A moment bootstrap for the Kondo–Hubbard model on the kagome lattice at n = 1

Spin-½ electrons move on an infinite two-dimensional lattice with sites A, B and C in each cell. Each site i also has a localized spin ½, labelled i′. Each cell's bonds, with the far end's cell offset in brackets, are A–B, A–C, B–C, B–A(1,0), C–A(0,1), B–C(1,−1). Each site has four bonds.

  H = −Σ_bonds t T_ij + Σ_sites [U d_i + J_K S_i·S_i′],

with T_ij = Σ_σ (c†_iσ c_jσ + h.c.), n_i = n_i↑ + n_i↓, d_i = n_i↑ n_i↓ and S_i the spin at i. Here t = 1, U = 8 and J_K = −2. There is n = 1 electron per site, and e is the ground-state energy per site. Which families of operators raise the lower bound on e most?

Bounds on e are rounded outwards (lower ones down, upper ones up). Gaps and percentages come from the rounded bounds.

For any operators O_a, the matrix ⟨O_a† O_b⟩ is positive semidefinite. The expectation values (moments) of a ground state averaged over the symmetries of H obey this. So the least energy of all symmetric moments that do, and that have the given density, is a lower bound, which a sum of squares certifies. Sites are named by position, so B10 is site B of cell (1,0). The equation of motion
  [c↑(A11), H] = −[c↑(B01) + c↑(C10) + c↑(B11) + c↑(C11)] + 8 n↓(A11) c↑(A11) − (S(A11′)·σ c(A11))↑
suggests which O to try, with σ the Pauli matrices.

Positive density matrices on single bonds, kept throughout, give e ≥ −2.6229. At that optimum the amplitudes g = ⟨c†_i↑ c_j↑⟩ around the unprimed orbital of a site have Σg² = 4 × 0.4248² ≈ 0.722, above Pauli's limit ⟨n↑⟩(1 − ⟨n↑⟩) = 0.500 × 0.500 ≈ 0.250. Operators are taken from windows: those of radius 0 to 2, counted in bonds, around the site A00 hold 1, 5 and 13 sites. Taking as O every c_i and c†_i in the largest window gives −1.9960. That optimum has Σg² = 4 × 0.2264² ≈ 0.205. The orbital is empty, spin up, spin down or doubly occupied with probabilities 0.034, 0.466, 0.466 and 0.034, for which Cauchy–Schwarz allows 0.466(√0.034 + √0.034)² ≈ 0.063, so no state has these moments. Adding b_iσ = (2n_i,−σ − 1)c_iσ and S_i′ c_i gives −1.1131. With windows of radius 0, 1 and 2 this bound is −2.6229, −1.1447 and −1.1131.

Upper bounds come from trial states. Uncorrelated sites, filled at random so as to minimize just the on-site terms, have energy −0.5. A Fermi sea among frozen local spins (hardly any net spin) gives e ≤ −0.8270. Separate strips holding 5/6 of the bonds, in matrix-product states of bond dimension 120, give e ≤ −0.8219. A gap is the distance from a lower bound to −0.8270, relative to the energy −0.5 + 0.8270 = 0.3270 gained over the uncorrelated sites.

Each round now tries every remaining family and keeps the best. One-site operators fill the window of radius 2, and the others that of radius 1, which has 6 bonds. Here a pair i, j is a bond; a triple i, j, k is any three connected sites; l is two bonds from i; ñ_i = n_i − 1. Adjoints and all spin components are included, and an index may be primed. A ground state also has ⟨[H, O]⟩ = 0, which is tried for number-conserving O of low degree whose equation needs no new moments. Each entry is the rise of the rounded lower bound, in percent of the distance 0.2861 from −1.1131 to the upper bound, and 0 stands for anything under 0.05.
family | new moments at first | round 1 | round 2 | round 3 | round 4 | round 5 | round 6
{n_i, n_i², S_i S_i′, S_i, c†_i c_j} | 181 | 0 | 0.1 | 0 | 0 | 0 | 0
{c_i c_i, c_i c_j} | 29 | 0 | 0 | 0 | 0 | 0 | 0
ñ_i c_j | 73 | 1.6 | 1.3 | 0.4 | kept | kept | kept
S_i c_j | 229 | 42.9 | kept | kept | kept | kept | kept
c†_i c_j c_j | 74 | 0.5 | 0.8 | 0.3 | 0.3 | 0.3 | kept
S_i b_j | 233 | 28.5 | 7.7 | kept | kept | kept | kept
ñ_i b_j | 73 | 0 | 0.2 | 0.1 | 0.4 | kept | kept
c†_i c_j c_k | 372 | 0 | 0.8 | 0.2 | 0.1 | 0.2 | 0.4
c_i c_j c_k | 54 | 0 | 0 | 0 | 0 | 0 | 0
c_i c_l | 10 | 0 | 0 | 0 | 0 | 0 | 0
⟨[H, O]⟩ = 0 | 0 | 0 | 0.1 | 0.1 | 0.2 | 0.2 | 0.6
Once S_i c_j is in, the gain from c†_i c_j c_k grows from 0% to 0.8%. Most of what S_i b_j offered in round 1 is also supplied by S_i c_j.

In the ladder each row adds to those above it. The last columns are some uncertified means at one optimum. Sums and limits use their unrounded values.
added | moments | largest matrix | seconds for this solve alone | lower bound | gap | S_i·S_i′ | d_i | T_ij | Σg² | its Cauchy–Schwarz limit
bonds only | 36 | 10 | <0.1 | −2.6229 | 549% | 0.126 | 0.128 | 1.699 | 0.722 | 0.191
c_i | 45 | 13 | <0.1 | −1.9960 | 357% | 0.227 | 0.034 | 0.905 | 0.205 | 0.063
{b_i, S_i′ c_i} | 105 | 39 | 0.1 | −1.1131 | 87% | 0.206 | 0.049 | 0.547 | 0.075 | 0.089
S_i c_j | 334 | 63 | 0.5 | −0.9903 | 50% | 0.209 | 0.054 | 0.500 | 0.063 | 0.096
S_i b_j | 656 | 87 | 2 | −0.9683 | 43% | 0.212 | 0.053 | 0.485 | 0.059 | 0.095
ñ_i c_j | 784 | 99 | 2 | −0.9671 | 43% | 0.212 | 0.053 | 0.484 | 0.059 | 0.095
ñ_i b_j | 900 | 111 | 3 | −0.9660 | 43% | 0.212 | 0.053 | 0.483 | 0.058 | 0.095
c†_i c_j c_j | 1043 | 123 | 4 | −0.9651 | 42% | 0.213 | 0.053 | 0.481 | 0.058 | 0.094
⟨[H, O]⟩ = 0 | 1043 | 123 | 3 | −0.9633 | 42% | 0.215 | 0.053 | 0.478 | 0.057 | 0.094
all the others at once | 1680 | 159 | 11 | −0.9617 | 41% | 0.215 | 0.053 | 0.477 | 0.057 | 0.095
A spin with four neighbours has Σ_j S_i·S_j ≥ −1.5. In the row 'c_i', the unprimed orbital of a site holds a spin with probability 0.932, which allows −1.398, yet the sum is −2.119. The later rows respect this to 0.01 on that orbital.

From the bound −0.9633 after round 6, leaving out {b_i, S_i′ c_i} costs 0.1781; c_i costs 0.1282; S_i c_j costs 0.0563; S_i b_j costs 0.0194; ñ_i c_j costs 0.0029; c†_i c_j c_j costs 0.0021; ⟨[H, O]⟩ = 0 costs 0.0018; ñ_i b_j costs 0.0008.

The gap 0.1347 of the best bound splits among the terms of H by the difference of their uncertified means:
term | coefficient per site | mean in the bound | in the best trial state | part of the gap
S_i·S_i′ | −2 | 0.21513 | 0.23191 | −0.0336
d_i | 8 | 0.05286 | 0.03487 | −0.1439
T_ij | −2 | 0.47712 | 0.32113 | 0.3120
These approximate parts add up to 0.1345.

Result: −0.9617 ≤ e ≤ −0.8270, a gap of 41%.